Bounds on the magnetization curve of the spin-1/2 Heisenberg antiferromagnet on the pendant-spin star lattice, J = (1, 1/2, 1/4)

Spins 1/2 sit on the infinite star lattice with one extra site hanging from every site. Its 2D cell has twelve sites (A1 to A6, B1 to B6), and A6(0,−1) is A6 shifted by (0,−1) cells. Each cell's 15 bonds form three symmetry classes:
class 1, J₁ = 1: A1–A2, A1–A4, A2–A4, A3–A5, A3–A6, A5–A6 (making triangles)
class 2, J₂ = 1/2: A1–A6(0,−1), A2–A3, A4–A5(−1,0) (making dimers)
class 3, J₃ = 1/4: A1–B3, A2–B1, A3–B2, A4–B4, A5–B5, A6–B6 (to the pendant sites, making dimers)
H = Σ J Sᵢ·Sⱼ − h Σ Sᶻᵢ counts each bond once, with ħ = 1. Bound the ground-state energy per site e at every h ≥ 0, and the field h* at which all spins become polarized.

Decimal bounds and ranges are rounded outwards (lower ends down, upper ends up). Gaps and the trial energy's size come from the rounded bounds.

Let c₁, c₂, c₃ be the mean of ⟨S·S⟩ over each class, and m that of ⟨Sᶻ⟩, which by site letter is m = (1/2)m(A) + (1/2)m(B). Then e = (1/2)c₁ + (1/8)c₂ + (1/8)c₃ − hm. A piece with total spin T has Tᶻ ≤ T, so any rising line under its levels, plotted against T, is an operator inequality in Tᶻ. Averaged over the piece's symmetry copies, it holds for these means in any state. S₁, S₂, … are a piece's spins as listed, and a sum of spins shares its letter with its quantum number.

The bond A1–A2 has levels −3/4, 1/4 at T = 0, 1, so c₁ ≥ max[−3/4, 2m(A) − 3/4].
The bond A1–A6(0,−1) likewise gives c₂ ≥ max[−3/4, 2m(A) − 3/4].
The bond A1–B3 likewise gives c₃ ≥ max[−3/4, m(A) + m(B) − 3/4].
(a) On the triangle {A1, A2, A4}, T = S₁+S₂+S₃ gives S₁·S₂ + S₁·S₃ + S₂·S₃ = (1/2)T(T+1) − 9/8. Its lowest level for each T is −3/4, 3/4 at T = 1/2, 3/2, and Tᶻ averages to 3m(A). So
  3c₁ ≥ max[−3/4, (9/2)m(A) − 3/2].
(b) On the 5-site piece {A1, B3, A6(0,−1), A2, A4}, K = S₄+S₅, L = S₂+S₃+K and T = S₁+L give 2S₁·L + S₄·S₅ = T(T+1) − L(L+1) + (1/2)K(K+1) − 3/2. Its lowest level for each T is −11/4, −11/4, 9/4 at T = 1/2, 3/2, 5/2, and Tᶻ averages to 4m(A) + m(B). So
  5c₁ + 2c₂ + 2c₃ ≥ max[−11/4, 20m(A) + 5m(B) − 41/4].

Minimizing e under these, with c₁ ≤ 1/4, c₂ ≤ 1/4, c₃ ≤ 1/4, |m(A)| ≤ 1/2 and |m(B)| ≤ 1/2, gives a broken line:
h | optimal c₁, c₂, c₃ | optimal m(A), m(B) | e ≥
0 to 3/4 | −1/4, −7/12, −1/6 | 1/12, 1/2 | −7/32 − (7/24)h
3/4 to 9/4 | −1/4, −5/12, −1/12 | 1/6, 1/2 | −3/16 − (1/3)h
above 9/4 | 1/4, 1/4, 1/4 | 1/2, 1/2 | 3/16 − (1/2)h
As e is concave in h, and its slope is at least −1/2, only the corners need proof, each by a positive combination of the inequalities:
  h = 0: e = (3/16)c₁ + (1/16)(5c₁ + 2c₂ + 2c₃) ≥ −3/64 − 11/64 = −7/32
  h = 3/4: e = (1/4)(−m(B)) + (1/8)(c₂ − 2m(A)) + (1/8)(c₃ − m(A) − m(B)) + (1/2)c₁ ≥ −1/8 − 3/32 − 3/32 − 1/8 = −7/16
  h = 9/4: e = (−m(B)) + (1/8)(c₂ − 2m(A)) + (1/8)(c₃ − m(A) − m(B)) + (1/4)(2c₁ − 3m(A)) ≥ −1/2 − 3/32 − 3/32 − 1/4 = −15/16

Trial states give upper bounds. In the cone state the spins have azimuth 0° at A1, 120° at A2, 300° at A3, 240° at A4, 60° at A5, 180° at A6, 300° at B1, 120° at B2, 180° at B3, 60° at B4, 240° at B5, 0° at B6 in every cell, and one polar angle θ. So e ≤ −(1/8) sin²θ + (3/16) cos²θ − (1/2)h cos θ, which is least at cos θ = (4/5)h, up to 1.
State 1 has each class-1 triangle at its lowest level with T = Tᶻ = 1/2, shared equally by its sites, and the other spins down: c₁ = −1/4, c₂ = 1/36, c₃ = −1/12 and m = −1/6, so e ≤ −19/144 + (1/6)h.
State 2 has each class-1 triangle at its lowest level with T = Tᶻ = 1/2, shared equally by its sites, and the other spins up: c₁ = −1/4, c₂ = 1/36, c₃ = 1/12 and m = 1/3, so e ≤ −1/9 − (1/3)h.
State 3 has all spins up: c₁ = 1/4, c₂ = 1/4, c₃ = 1/4 and m = 1/2, so e ≤ 3/16 − (1/2)h.

The pieces are added one at a time below. Gaps are relative to 0.131, the size of the trial energy at h = 0. The last column is what the inequalities allow once e is at most the trial energy, before that is rounded.
h | e ≥ from bonds | with (a) | with (b) | e ≤ | gap | m over its saturated value
0 | −0.563 | −0.313 | −0.219 | −0.131 (state 1) | 67% | ≤ 0.72
0.5 | −0.625 | −0.375 | −0.365 | −0.277 (state 2) | 67% | 0.23 to 0.76
1 | −0.750 | −0.521 | −0.521 | −0.444 (state 2) | 59% | 0.45 to 0.79
1.5 | −0.875 | −0.688 | −0.688 | −0.611 (state 2) | 59% | 0.52 to 0.88
2 | −1.000 | −0.855 | −0.855 | −0.812 (state 3) | 33% | 0.60 to 1.00

Above h = 9/4 the lower bound equals the polarized state's energy, so h* ≤ 9/4. The cone is lower than that state up to h = 5/4. Small tilts εu, with u = 1, −1, 1, 0, 0, −1, 0, 0, 0, 0, 0, 0 on A1, A2, A3, A4, A5, A6, B1, B2, B3, B4, B5, B6, do better. As Σ(uᵢ − uⱼ)² is 12, 8 and 4 by class, they change a cell's energy by ε²/2 times hΣSᵢuᵢ² − ΣJSᵢSⱼ(uᵢ − uⱼ)² = 2h − 17/4, which is negative for h < 17/8. So 2.125 ≤ h* ≤ 2.250.